The low levels of Li₂H₂⁷⁺ as a piece of the face-centred cubic lattice

Nuclei 1–4, of charges 3, 3, 1, 1, are fixed at (0,1,0), (1,0,0), (1,1,1) and (2,2,1), in units of 1/√2. An electron in ℝ³, at distances r₁, …, r₄ from them, has H = −½Δ − 3/r₁ − 3/r₂ − 1/r₃ − 1/r₄ in atomic units. Which levels lie below −3.92, and in what order?

Bounds are rounded outwards (lower ones down, upper ones up). Gaps come from the printed bounds.

The point group Cs makes the sites within {1,2} equivalent. Its 2 symmetry sectors are named here by a function that belongs to each, about the centroid, (s) being the invariant one. The second level of (s) is called 2(s). One s orbital on each of the 4 sites spans 3×(s) and (x−y), and the 12 p orbitals span 7×(s) and 5×(x−y).

The table gives the distances Rᵢⱼ and, from their unrounded values, the potential of the other charges Zⱼ and ⟨H⟩ (rounded up) in each nucleus's own 1s orbital.
site | to 1 | to 2 | to 3 | to 4 | Σ Zⱼ/Rᵢⱼ | 1s energy
1 | 0 | 1 | 1 | 1.73 | 4.58 | −9.03
3 | 1 | 1 | 0 | 1 | 7.00 | −5.60
4 | 1.73 | 1.73 | 1 | 0 | 4.46 | −4.39

By Birman–Schwinger, the levels below −(2.8)²/2 are as many as the eigenvalues above 2.8 of Σ ZᵢPᵢₙ/n, where Zᵢ is site i's charge and Pᵢₙ projects on its shell n of Sturmians (hydrogen orbitals with exponent 2.8) in the inner product of −½Δ + 3.92. Past shell N, replacing 1/n by 0 can only lower that count, and by 1/(N+1) only raise it. The larger count is finite once 8/(N+1) < 2.8, from N = 2 on. Interval arithmetic gives these numbers of levels in each sector, and of states in all:
N | (s) | (x−y) | states | time
2 | 1–10 | 1–5 | 2–15 | 9 ms
3 | 3–6 | 1–2 | 4–8 | 10 ms
4 | 3–4 | 1 | 4–5 | 10 ms
6 | 4 | 1 | 5 | 40 ms
So exactly 5 states, not counting spin, lie below −3.92.

Moving the exponent from 2.8 until a count changes encloses each level E.
level | N=4 (70 ms) | N=8 (0.4 s) | N=11 (3.2 s) | functions | last gap/(−E)
1(s) | [−10.18, −9.34] | [−9.94, −9.81] | [−9.910, −9.853] | 1078 | 0.6%
2(s) | [−5.85, −5.47] | [−5.754, −5.716] | [−5.746, −5.729] | 1078 | 0.3%
3(s) | [−5.01, −4.74] | [−4.956, −4.942] | [−4.9538, −4.9499] | 1078 | 0.08%
4(s) | [−4.28, −3.79] | [−4.133, −4.089] | [−4.124, −4.107] | 1078 | 0.4%
1(x−y) | [−8.40, −6.96] | [−7.94, −7.69] | [−7.89, −7.78] | 946 | 1%
Of 4 pairs of levels in different sectors, these columns order 4, 4 and 4. N = 11 proves 1(s) < 1(x−y) < 2(s) < 3(s) < 4(s).

The first excitation, to 1(x−y), costs between 1.96 and 2.13.

With all lengths times 2, N = 11 gives 1(s) in [−7.01, −6.77], 1(x−y) in [−6.82, −6.54], 2(s) in [−4.062, −4.003], 3(s) in [−3.519, −3.470] and 4(s) in [−3.482, −3.445]. These enclosures don't show that any pair changes order.